A ladder of bounds on the lowest ¹Σ⁺, ³Σ⁺ and ³Π levels of BHeH⁶⁺ (line, R = 1 bohr)

Two electrons move in the continuum around fixed nuclei: B, He and H lie on a line in that order, with spacing R, where R = 1. In atomic units Ĥ = h₁ + h₂ + 1/r₁₂, with h = −∇²/2 − 5/r_B − 2/r_He − 1/r_H. Energies omit the nuclear repulsion, 2/1 + 10/1 + 5/2 = 14.5. The point group is C∞v, of whose rotations about the z axis only multiples of 45° are used to sort the states. In each of the sectors ¹Σ⁺ (totally symmetric), ³Σ⁺ and ³Π (transforming like x), the levels are E₀ ≤ E₁ ≤ …, with each multiplet counted once. Enclose E₀.

Bounds are rounded outwards (lower ones and ρ down, upper ones up). Percentage gaps come from the printed numbers.

The simplest bound unites the centres. With the hydrogen-like g_A = −∇²/2 − 8/r_A, h = (5/8)g_B + (1/4)g_He + (1/8)g_H, so dropping the repulsion and filling each g's shells gives at least −64 for singlets (1s²) and −40 for triplets (1s 2s). The states of h below −2.33 are counted by the eigenvalues above 1 of its Birman–Schwinger kernel. Expanding that in 1518 Sturmians, with a bound on the rest, shows that eigenvalue number 16 is at most 0.965, so there are only 15: 7×σ + 3×π + δ. Gaussian orbitals |i⟩ approximate those, and 4×σ + 2×π more, marked °, allow for correlation. Bounds on their residuals prove h ≥ Σ eᵢ|i⟩⟨i| − 2.33(1 − P), where P projects on all 23. These are the main ones used below, with their radius about the centre of charge, their mean inverse distance from each kind of centre (which shows where they sit) and their e:

orbital | √⟨r²⟩ | ⟨1/r_B⟩ | ⟨1/r_He⟩ | ⟨1/r_H⟩ | e
1σ | 0.595 | 4.98 | 1.02 | 0.51 | −15.027
2σ | 0.760 | 1.24 | 2.39 | 0.90 | −7.519
1π | 1.03 | 1.32 | 0.95 | 0.53 | −5.356
3σ | 1.39 | 1.32 | 0.67 | 0.43 | −4.774
4σ | 1.4 | 0.96 | 1.10 | 1.34 | −4.327
5σ | 1.7 | 0.74 | 1.03 | 0.64 | −3.432
2π | 1.5 | 0.79 | 0.87 | 0.69 | −3.432
3π | 2.2 | 0.65 | 0.55 | 0.39 | −2.703
4π° | 1.2 | 1.70 | 1.21 | 0.61 | −1.419

¹Σ⁺ has 11·12/2 (σ⊗σ) + 5·6/2 (π⊗π) + 1·2/2 (δ⊗δ) = 82 configurations. ³Σ⁺ has 11·10/2 (σ⊗σ) + 5·4/2 (π⊗π) = 65 configurations. ³Π has 11·5 (σ⊗π) + 5·1 (π⊗δ) = 60 configurations. Without repulsion a configuration has its bare energy, the sum of its e. A state with an electron outside P is only known to lie above −15.027 − 2.33 = −17.357, a ceiling on every bound from these orbitals. Bazley's projection restores part of the repulsion: by Cauchy–Schwarz, 1/r₁₂ is at least the operator that is (Q r₁₂ Q)⁻¹ on a set Q of configurations and 0 elsewhere, so that replacement lowers every level.

Alone in Q, a configuration is lifted by 1/⟨r₁₂⟩, which is less than its true ⟨1/r₁₂⟩, while the others stay at their bare energies. The lowest few are:

sector | configuration | bare | ⟨r₁₂⟩ | bare + 1/⟨r₁₂⟩ | ⟨1/r₁₂⟩
¹Σ⁺ | (1σ)² | −15.027 − 15.027 = −30.054 | 0.4404 | −27.78 | 3.11
¹Σ⁺ | 1σ 2σ | −15.027 − 7.519 = −22.546 | 1.034 | −21.58 | 1.26
¹Σ⁺ | 1σ 3σ | −15.027 − 4.774 = −19.801 | 1.096 | −18.89 | 1.28
¹Σ⁺ | 1σ 4σ | −15.027 − 4.327 = −19.354 | 1.568 | −18.72 | 0.942
³Σ⁺ | 1σ 2σ | −15.027 − 7.519 = −22.546 | 1.080 | −21.62 | 1.06
³Σ⁺ | 1σ 3σ | −15.027 − 4.774 = −19.801 | 1.129 | −18.92 | 1.06
³Σ⁺ | 1σ 4σ | −15.027 − 4.327 = −19.354 | 1.588 | −18.72 | 0.810
³Σ⁺ | 1σ 5σ | −15.027 − 3.432 = −18.459 | 1.707 | −17.87 | 0.716
³Π | 1σ 1π | −15.027 − 5.356 = −20.383 | 1.009 | −19.39 | 1.19
³Π | 1σ 2π | −15.027 − 3.432 = −18.459 | 1.601 | −17.83 | 0.760
³Π | 1σ 3π | −15.027 − 2.703 = −17.730 | 2.012 | −17.23 | 0.624
³Π | 1σ 4π° | −15.027 − 1.419 = −16.446 | 1.095 | −15.53 | 1.35

With Q made of all configurations of the lowest orbitals (15 s in all), each sector's first two levels are bounded as follows:

orbitals | size of Q in ¹Σ⁺ | E₀ ≥ | E₁ ≥ | size of Q in ³Σ⁺ | E₀ ≥ | E₁ ≥ | size of Q in ³Π | E₀ ≥ | E₁ ≥
1 | 1 | −27.784 | −22.546 | 0 | −22.546 | −19.801 | 0 | −20.383 | −18.459
2 | 3 | −27.749 | −21.550 | 1 | −21.620 | −19.801 | 0 | −20.383 | −18.459
4 | 4 | −27.743 | −21.549 | 1 | −21.620 | −19.801 | 2 | −19.392 | −18.459
5 | 7 | −27.705 | −21.542 | 3 | −21.610 | −19.354 | 3 | −19.386 | −18.459
7 | 16 | −27.682 | −21.496 | 10 | −21.579 | −18.900 | 5 | −19.385 | −18.459
15 | 35 | −27.660 | −21.480 | 24 | −21.568 | −18.871 | 24 | −19.344 | −17.809
19 | 56 | −27.634 | −21.462 | 42 | −21.553 | −18.865 | 40 | −19.334 | −17.762
23 | 82 | −27.386 | −21.400 | 65 | −21.525 | −18.808 | 60 | −19.283 | −17.754

For a normalized ψ of K symmetrized correlated Gaussians, λ = ⟨Ĥ⟩ is an upper bound and r = (Ĥ − λ)ψ is the residual. If λ < ρ ≤ E₁, then (Ĥ − E₀)(Ĥ − ρ) ≥ 0, which gives Temple's E₀ ≥ λ − ‖r‖²/(ρ − λ). Even with half its kinetic energy, h is certified to stay above −30. So with T the electrons' kinetic energy and any s > 0, Ĥ + c ≥ (T + s)/2 for c = 60 + s/2. Dividing the product by Ĥ + c discounts the residual's short wavelengths, and gives the weighted bound E₀ ≥ λ − μ(ρ + c)/(ρ − λ) for a certified μ ≥ 2⟨r|(T + s)⁻¹|r⟩. Both norms are rounded up far enough to cover the rounding of λ.

¹Σ⁺ has ρ = −21.4, s = 20 and c = 70:

K | λ | ‖r‖² | μ | Temple's bound | weighted bound | seconds
2 | −26.547 | 298 | 1.11 | −84.5 | −37.029 | 0.06
4 | −26.945 | 207 | 0.307 | −64.3 | −29.636 | 0.1
8 | −27.073 | 98.1 | 0.0529 | −44.4 | −27.527 | 0.3
16 | −27.0939 | 47.3 | 0.00889 | −35.41 | −27.1698 | 0.6
32 | −27.09754 | 20.5 | 0.000897 | −30.70 | −27.10520 | 1.4
64 | −27.097872 | 6.35 | 6.41×10⁻⁵ | −28.22 | −27.098419 | 4.1
128 | −27.0978954 | 3.18 | 4.24×10⁻⁶ | −27.656 | −27.0979316 | 14

In the last row ρ − λ = 5.6978954, so the weighted bound subtracts 4.24×10⁻⁶·48.6/5.6978954 ≤ 0.0000362.

³Σ⁺ has ρ = −18.808, s = 20 and c = 70:

K | λ | ‖r‖² | μ | Temple's bound | weighted bound | seconds
4 | −21.270 | 137 | 0.304 | −77.0 | −27.592 | 0.2
8 | −21.417 | 91.4 | 0.135 | −56.5 | −24.066 | 0.4
16 | −21.489 | 52.6 | 0.0374 | −41.2 | −22.204 | 1.2
32 | −21.504 | 25.2 | 0.00605 | −30.86 | −21.619 | 2.2
64 | −21.5075 | 8.69 | 0.000557 | −24.73 | −21.5181 | 5.5
128 | −21.507740 | 3.78 | 4.67×10⁻⁵ | −22.91 | −21.508626 | 15
256 | −21.507756 | 2.18 | 6.25×10⁻⁶ | −22.316 | −21.507875 | 49

In the last row ρ − λ = 2.699756, so the weighted bound subtracts 6.25×10⁻⁶·51.192/2.699756 ≤ 0.000119.

³Π has ρ = −17.754, s = 20 and c = 70 (its Gaussians also reach ³Φ, which Bazley's bound puts above −17.357):

K | λ | ‖r‖² | μ | Temple's bound | weighted bound | seconds
4 | −19.095 | 127 | 0.236 | −113.9 | −28.290 | 0.3
8 | −19.211 | 64.5 | 0.0596 | −63.5 | −21.349 | 0.7
16 | −19.245 | 34.8 | 0.0132 | −42.6 | −19.708 | 1.6
32 | −19.2520 | 19.2 | 0.00218 | −32.1 | −19.3281 | 3.6
64 | −19.2529 | 8.10 | 0.000306 | −24.66 | −19.2636 | 8.4
128 | −19.25304 | 2.42 | 6.23×10⁻⁵ | −20.87 | −19.25522 | 22
256 | −19.253064 | 2.39 | 2.18×10⁻⁵ | −20.85 | −19.253824 | 81

In the last row ρ − λ = 1.499064, so the weighted bound subtracts 2.18×10⁻⁵·52.246/1.499064 ≤ 0.000760.

Here are the lower bounds together. In brackets is each one's gap to the best upper bound, relative to the ionization energy (the ion's ground energy, from a separate trial function, less this level's upper bound: −15.023 + 27.097 = 12.074 for ¹Σ⁺, −15.023 + 21.507 = 6.484 for ³Σ⁺, −15.023 + 19.253 = 4.230 for ³Π).

method | ¹Σ⁺ | ³Σ⁺ | ³Π
united centres | −64 (306%) | −40 (285%) | −40 (490%)
bare | −30.054 (24%) | −22.546 (16%) | −20.383 (27%)
Bazley, one configuration | −27.784 (5.7%) | −21.620 (1.7%) | −19.393 (3.3%)
Bazley, 23 orbitals | −27.386 (2.4%) | −21.525 (0.27%) | −19.283 (0.71%)
Temple | −27.656 (4.6%) | −22.316 (12%) | −20.85 (38%)
weighted | −27.0979316 (0.00030%) | −21.507875 (0.0018%) | −19.253824 (0.018%)
E₀ ∈ | [−27.0979316, −27.0978954] | [−21.507875, −21.507756] | [−19.253824, −19.253064]

³Σ⁺ − ¹Σ⁺ is in [5.5900204, 5.5901756], and the first row whose bound on ³Σ⁺ proves that order is "bare". ³Π − ¹Σ⁺ is in [7.8440714, 7.8448676], and the first row whose bound on ³Π proves that order is "bare". Adding 14.5 for the centres puts ¹Σ⁺ above −12.598, at least 9.374 above separated ground-state B³⁺ + He²⁺ + H⁺ (at most −(5 − 5/16)² ≤ −21.972, by a screened 1s² trial function). Adding 14.5 for the centres puts ³Σ⁺ above −7.008, at least 7.492 above separated ground-state B⁴⁺ + He⁺ + H⁺ (−25/2 − 2 = −14.5). The lowest triplet is ³Σ⁺, as the same methods give ³Π ≥ −19.253824, ³Δ ≥ −17.377 and at least −17.357 in every other sector. The last trial functions have these means, which are not bounds (Σ runs over the electrons, and equivalent centres are averaged):

state | kinetic energy | r₁₂ | 1/r₁₂ | Σ1/r_B | Σ1/r_He | Σ1/r_H
¹Σ⁺ | 21.824 | 0.488 | 2.788 | 9.310 | 2.072 | 1.016
³Σ⁺ | 16.348 | 1.14 | 1.002 | 6.122 | 3.398 | 1.451
³Π | 15.185 | 1.13 | 1.062 | 6.106 | 1.957 | 1.055